Pairing of 8 active electrons in shells of a circular disc: quasi-spin bounds

Above eight frozen levels, the model keeps five levels at ε = 0, 0.2, 2, 2.4, 2.8 (in model units), with room for 1, 2, 2, 2, 2 time-reversed pairs. Of the 8 electrons, one in level 3 and one in level 5 stay unpaired (seniority 2), and their fixed energy 4.8 is left out. With p_j pairs in level j, and S₊ = Σ S_j₊ creating a pair in any state,
H = 0.4 p₂ + 4 p₃ + 4.8 p₄ + 5.6 p₅ − G S₊S₋, G = 2.
Bound the lowest energy E in this sector.

Bounds are rounded outwards (lower ones down, upper ones up), and the terms that go into them to the safe side. Gaps come from the printed numbers, unless stated otherwise.

Blocking leaves Ω = 1, 2, 1, 2, 1 places for 3 pairs. The levels are quasi-spins 1/2, 1, 1/2, 1, 1/2, with S_j₊S_j₋ = p_j(Ω_j − p_j + 1). The Fermi sea p = (1, 2, 0, 0, 0) gives E ≤ 0.8 − 2·(1·1 + 2·1) = −5.2. The total quasi-spin is ≤ 7/2, so its Casimir gives S₊S₋ ≤ 3·5 = 15 and E ≥ 0.8 − 2·15 = −29.2. The state φ that attains 15 fills each level to 3/7, and has energy (3/7)·20 − 30 ≤ −21.42.

Cauchy–Schwarz. With weights w = 0.18, 0.32, 0.13, 0.25, 0.12 of sum 1, S₊S₋ ≤ Σ S_j₊S_j₋/w_j, so H ≥ Σ f_j(p_j) with convex f_j:
f₁ = −(2/0.18) p(2 − p), increments −11.11
f₂ = 0.4 p − (2/0.32) p(3 − p), increments −12.10, 0.40
f₃ = 4 p − (2/0.13) p(2 − p), increments −11.38
f₄ = 4.8 p − (2/0.25) p(3 − p), increments −11.20, 4.80
f₅ = 5.6 p − (2/0.12) p(2 − p), increments −11.07
The 3 smallest increments end at −11.20 (next: −11.11) and give p = (0, 1, 1, 1, 0), so E ≥ 0 − 12.1 − 11.385 − 11.2 + 0 ≥ −34.69.

Pair vibrations (RPA). Close the lowest two levels, with three pairs and energy 0.8. Let b = S_j₋/√Ω_j above and S_j₊/√Ω_j below. Then b†b is at most the number of excitations and [b, b†] ≤ 1, so Bogoliubov's sum of squares for true bosons, if stable, still bounds H from below. Give the bosons the coupling 0.3, and bound the other 1.7 of G by the Casimir. The modes solve
1/z + 2/(z − 0.4) + 1/(4 − z) + 2/(4.8 − z) + 1/(5.6 − z) = 1/0.3.
At z = 1.845 the left side is at most 0.54201 + 1.38409 + 0.46404 + 0.67682 + 0.26632 < 1/0.3, so this chemical potential is stable, and the roots below that are ≤ 0.108 and 1.845. Their shifts from the closed levels give the zero-point energy, so E ≥ 0.8 − (0.108 − 0) − (1.845 − 0.4) − 1.7·15 ≥ −26.26.

Barta. No off-diagonal element of H is positive, so E is at least the least local energy Hψ/ψ of any ψ > 0. With the amplitude Π x_j^p_j on each placement of the 3 pairs, Hψ/ψ = Σ 2ε_j p_j − G[3 + (Σ p_j/x_j)(Σ (Ω_j − p_j) x_j)]. For x = 1, 1, 0.759, 0.722, 0.688, the five lowest of the 18 fillings p and the highest are
(0, 0, 0, 2, 1): 15.2 − 2·(3 + 4.22358·3.759) ≥ −22.553
(0, 0, 1, 2, 0): 13.6 − 2·(3 + 4.0877·3.688) ≥ −22.551
(1, 2, 0, 0, 0): 0.8 − 2·(3 + 3·2.891) ≥ −22.546
(0, 0, 1, 1, 1): 14.4 − 2·(3 + 4.15606·3.722) ≥ −22.538
(1, 0, 1, 1, 0): 8.8 − 2·(3 + 3.7026·3.41) ≥ −22.452
(0, 2, 0, 0, 1): 6.4 − 2·(3 + 3.4535·3.203) ≥ −21.724
So E ≥ −22.553.

Two-level pieces. Write H as a sum of four pieces, each with one step of the spectrum and a share of G, so that E is at least the sum of their minima. With q pairs above level k, a piece is tridiagonal in q, for two quasi-spins that Perron–Frobenius makes maximal.
k | piece | quasi-spins | q | lowest ≥
1 | 0.4 q − 0.1 S₊S₋ | 1/2, 3 | 2 to 3 | −0.528
2 | 3.6 q − 1.42 S₊S₋ | 3/2, 2 | 0 to 3 | −15.775
3 | 0.8 q − 0.3 S₊S₋ | 2, 3/2 | 0 to 3 | −3.619
4 | 0.8 q − 0.18 S₊S₋ | 3, 1/2 | 0 to 1 | −2.464
Piece 1 has diagonal (−0.3, 0) and off-diagonal −0.1·(√12). Shifted by 0.528, its pivots are 0.228, 0.0017 > 0.
Piece 2 has diagonal (−4.26, −7.76, −5.58, 2.28) and off-diagonal −1.42·(√12, √24, √18). Shifted by 15.775, its pivots are 11.5, 5.91, 2.01, 0.013 > 0.
Piece 4 has diagonal (−2.16, −1.18) and off-diagonal −0.18·(√12). Shifted by 2.464, its pivots are 0.304, 0.0051 > 0.
Summing all four, E ≥ −22.386.

The projected BCS state (S₁₊ + 0.97 S₂₊ + 0.75 S₃₊ + 0.71 S₄₊ + 0.67 S₅₊)³|blocked⟩/3! has a squared norm of about 11.4, the t³ coefficient of (1 + t) (1 + 0.9409 t)² (1 + 0.5625 t) (1 + 0.5041 t)² (1 + 0.4489 t). It has ⟨p⟩ ≈ 0.546, 1.06, 0.379, 0.699, 0.320 and, from unrounded values, Σ 2ε_j⟨p_j⟩ ≤ 7.0878 and ⟨S₊S₋⟩ ≥ 14.633465, so E ≤ 7.0878 − 2·14.633465 ≤ −22.1791. Barta's least and greatest local energies Hψ/ψ for a converged ψ > 0 (18 components, 10 ms) give −22.1803 ≤ E ≤ −22.1802, with ⟨p⟩ ≈ 0.547, 1.06, 0.378, 0.695, 0.320. That upper bound is a gain of 16.9802 on the sea, of which this projected state misses 0.0065%.

The column G = 2 gives the gap from each lower bound above to −22.1802, as a share of that gain. The other two use their own gains, and retuned, unrounded bounds.
method | G = 0.5 | G = 2 | G = 8 | time
Casimir | 372% | 41% | 8.6% | <1 ms
Cauchy–Schwarz | 208% | 74% | 54% | 30 ms
bosons | 140% | 24% | 5.2% | 0.1 s
Barta | 53% | 2.2% | 0.10% | 30 ms
two-level pieces | 22% | 1.2% | 0.061% | 70 ms